Weighted clusters for the spin-1/2 J–Q model on the stacked square-hexagon-dodecagon lattice, J = (1, 1, 1, 1), Q = 2

Spins 1/2 sit on the infinite stacked square-hexagon-dodecagon lattice (identical layers directly above each other). Its 3D cell has twelve sites (A1 to A12), and A10(−1,1,0) is A10 shifted by (−1,1,0) cells. Each cell's 30 bonds form four symmetry classes:
class 1, J₁ = 1: A1–A4, A2–A3, A5–A6, A7–A9, A8–A11, A10–A12 (in a layer, making dimers)
class 2, J₂ = 1: A1–A2, A3–A4, A5–A11, A6–A8, A7–A10, A9–A12 (in a layer, making dimers)
class 3, J₃ = 1: A1–A5, A2–A10(−1,1,0), A3–A8(0,1,0), A4–A9, A6–A7, A11–A12(−1,0,0) (in a layer, making dimers)
class 4, J₄ = 1: A1–A1(0,0,1), A2–A2(0,0,1), A3–A3(0,0,1), A4–A4(0,0,1), A5–A5(0,0,1), A6–A6(0,0,1), A7–A7(0,0,1), A8–A8(0,0,1), A9–A9(0,0,1), A10–A10(0,0,1), A11–A11(0,0,1), A12–A12(0,0,1) (between layers, making chains)
H = Σ J Sᵢ·Sⱼ − Q Σ R counts each bond once, with Q = 2 and ħ = 1. Each cell has a term R on the rings A1–A1(0,0,1)–A2(0,0,1)–A2, A3–A3(0,0,1)–A4(0,0,1)–A4, A5–A5(0,0,1)–A11(0,0,1)–A11, A6–A6(0,0,1)–A8(0,0,1)–A8, A7–A7(0,0,1)–A10(0,0,1)–A10 and A9–A9(0,0,1)–A12(0,0,1)–A12. On a ring 1–2–3–4, R = Π₁₂Π₃₄ + Π₁₄Π₂₃, with the singlet projector Πᵢⱼ = 1/4 − Sᵢ·Sⱼ. Bound the ground-state energy per site, e.

Bounds are rounded outwards (lower ones down, upper ones up). Unless stated otherwise, gaps and percentages come from the printed numbers.

Let c₁, c₂, c₃, c₄ be the means of ⟨S·S⟩ over each class and r that of ⟨R⟩ over the rings. Then e = 0.5 c₁ + 0.5 c₂ + 0.5 c₃ + c₄ − r. One bond has S·S = −3/4, 1/4 at total spin 0, 1, with levels −0.75, 0.25. R lies between 0 and 3/2. Term by term, e ≥ −(5/2) × 0.75 − (1/2) × 3 = −3.3750.

Any state bounds e from above. These repeat a unit along the given cell vectors, perhaps with commuting or disjoint gates on top, so that interval arithmetic can evaluate them on the infinite lattice.
optimized unit | repeated by | e ≤
24 unentangled spins | (1,0,0) (0,1,0) (0,0,2) | −1.125 + 10⁻⁶
one 16-site and one 8-site cluster | (1,0,0) (0,1,0) (0,0,2) | −1.7466
one 16-site and one 8-site cluster joined by five 4-site and two 2-site gates | (1,0,0) (0,1,0) (0,0,2) | −1.8036

For Anderson's cluster bound, spread one cell's total couplings, 6 for c₁, 6 for c₂, 6 for c₃, 12 for c₄ and −12 for r, over the matching terms in a cluster, to make an operator W. Averaged over its symmetry copies, ⟨W⟩ = 12e in the ground state, so e ≥ λ/12 for its lowest eigenvalue λ. The weights can be tuned, and other terms added with weights that cancel over equivalent places, since neither changes that average. These are five of 38 clusters tried with tuned weights, each the best trade-off of bound and simplicity in its size range, except III, picked as a weaker contrast:
I, a class-2 bond with its eight neighbours: A1, A2, A3, A4, A5, A10(−1,1,0), A1(0,0,1), A1(0,0,−1), A2(0,0,1), A2(0,0,−1)
II, a class-2 bond with its eight neighbours and two further sites: A1, A2, A3, A4, A5, A10(−1,1,0), A11, A7(−1,1,0), A1(0,0,1), A1(0,0,−1), A2(0,0,1), A2(0,0,−1)
III, a hexagon with six of its 14 neighbours: A1, A2, A3, A3(0,0,1), A4(0,0,1), A1(0,0,1), A4, A2(0,0,1), A5, A8(0,1,1), A5(0,0,1), A8(0,1,0)
IV, a square with nine of its twelve neighbours: A1, A2, A2(0,0,1), A1(0,0,1), A3, A3(0,0,1), A4, A4(0,0,1), A1(0,0,−1), A2(0,0,−1), A1(0,0,2), A2(0,0,2), A5
V, a square with its twelve neighbours: A1, A2, A2(0,0,1), A1(0,0,1), A3, A4, A3(0,0,1), A4(0,0,1), A1(0,0,−1), A2(0,0,−1), A1(0,0,2), A2(0,0,2), A5, A5(0,0,1), A10(−1,1,0), A10(−1,1,1)

The table has certified lower bounds on e, with the number of free weights in brackets. The gap is from a row's best bound to the best trial state's energy, relative to 1.6786, that state's depth below the infinite-temperature energy −0.125.
cluster | sites | bonds by class | equal weights | tuned weights | added pair terms | added four-site terms | gap | seconds
I | 10 | 2+4+2+4 | −2.0116 | −1.9203 (2) | none free | none free | 7.0% | 0.3
II | 12 | 2+6+2+4 | −2.0143 | −1.9108 (3) | −1.9099 (5) | none free | 6.3% | 0.7
III | 12 | 4+4+4+6 | −2.3709 | −2.3074 (2) | −2.3065 (4) | −2.3063 (28) | 30% | 1
IV | 13 | 4+6+1+8 | −2.0904 | −1.8969 (18) | −1.8862 (58) | not run | 4.9% | 21
V | 16 | 4+6+4+10 | −2.1061 | −1.8833 (7) | −1.8769 (13) | not run | 4.4% | 26
On V, tuned weights close 74% of the gap from −2.1061 and added pair terms 2.1%. The 10 sites of I beat the 12 of III by 0.386.

Number the sites of V from 1 to 16. Each row's terms share its weight evenly.
for | terms | equal weight | mean in a ground state of that W | tuned weight
c₁ | 1–6, 2–5, 3–7, 4–8 | 6 | −0.080 | 6
c₂ | 1–2, 3–4 | 2 | −0.589 | 18.2
c₂ | 5–6, 7–8 | 2 | −0.474 | −0.6
c₂ | 9–10, 11–12 | 2 | −0.641 | −11.6
c₃ | 1–13, 2–15, 3–16, 4–14 | 6 | −0.091 | 6
c₄ | 1–4, 2–3 | 2.4 | −0.172 | 15.8
c₄ | 1–9, 2–10, 3–12, 4–11 | 4.8 | −0.312 | −3
c₄ | 5–7, 6–8 | 2.4 | −0.515 | −0.7
c₄ | 13–14, 15–16 | 2.4 | −0.731 | −0.1
r | 1–4–3–2 | −3 | 1.090 | 0.1
r | 4–11–12–3, 9–1–2–10 | −6 | 1.376 | −11.4
r | 5–7–8–6 | −3 | 1.471 | −0.7
Equal weights let c₄ be −0.731 on 13–14 but −0.172 on the equivalent 1–4. Tuning gives these two terms the weights −0.050 and 7.9, and both means become −0.238 in a mixture of the tuned W's lowest states. For total Sᶻ = 0, 1, 2, 3, 4, W's lowest levels are −22.5999, −22.5321, −22.4243, −22.2360, −22.1387, and no other sector goes below the least of them. With these rounded weights, interval Cholesky factorization proves W ≥ −22.5999, so e ≥ −1.8834. The table's −1.8833 comes from a separate certificate, with the weights tuned to seven decimals.

That optimum still tells apart operators that the lattice makes equivalent. Added terms equalize the sets (a) and (b) in turn, each the best of up to four tried, using two of the six further free weights.
set | added terms | mean just before its turn | weight
(a) | S·S on 1–14, 2–16, 3–15, 4–13 | 0.085 | −1.2
(a) | S·S on 9–13, 10–15, 11–14, 12–16 | 0.152 | 1.2
(b) | S·S on 1–8, 2–7, 3–5, 4–6 | 0.077 | −1
(b) | S·S on 5–10, 6–9, 7–12, 8–11 | 0.127 | 1
The twelve earlier weights are now 6, 14, −0.6, −7.4, 6, 8.2, 4.6, −0.7, −0.1, −4.5, −6.8, −0.7. With this rounding, W ≥ −22.5302, so e ≥ −1.8776, a gain of 0.0058. With unrounded weights, the two steps bring 63% and 37% of the gain. The table's −1.8769 comes from a separate certificate, with all 13 free weights tuned to seven decimals.

The best lower bound is the table's entry for V with added pair terms, whose certificate isn't printed. So −1.8769 ≤ e ≤ −1.8036, which is 0.6786 to 0.7519 below the unentangled state's −1.125.
uncertified mean | optimum of cluster V | best trial state | difference × coefficient in e
c₁ | −0.1062 | −0.0644 | 0.0209
c₂ | −0.6158 | −0.6659 | −0.0251
c₃ | −0.1131 | −0.0112 | 0.0510
c₄ | −0.2306 | −0.1691 | 0.0615
r | 1.2287 | 1.2638 | −0.0351
The last column adds up to 0.0732, which differs from cluster V's gap of 0.0733 owing to rounding.

Retuning cluster IV, without added terms, at other values of Q gives these bounds, beside some of its uncertified means:
Q | e ≥ | r
0.5 | −1.0762 | 0.91
1 | −1.3228 | 1.05
1.5 | −1.6002 | 1.15
2.5 | −2.2044 | 1.24
3 | −2.5183 | 1.26
4 | −3.1562 | 1.28
Used as a trial state at another Q, the original ground state has energy e + (−0.5 r)(Q − 2), which can't be below that row's bound. Since e ≤ −1.8036, Q = 4 gives r ≤ (−3.1562 + 1.8036)/(−1) ≤ 1.353 and Q = 0.5 gives r ≥ (−1.0762 + 1.8036)/0.75 ≥ 0.969.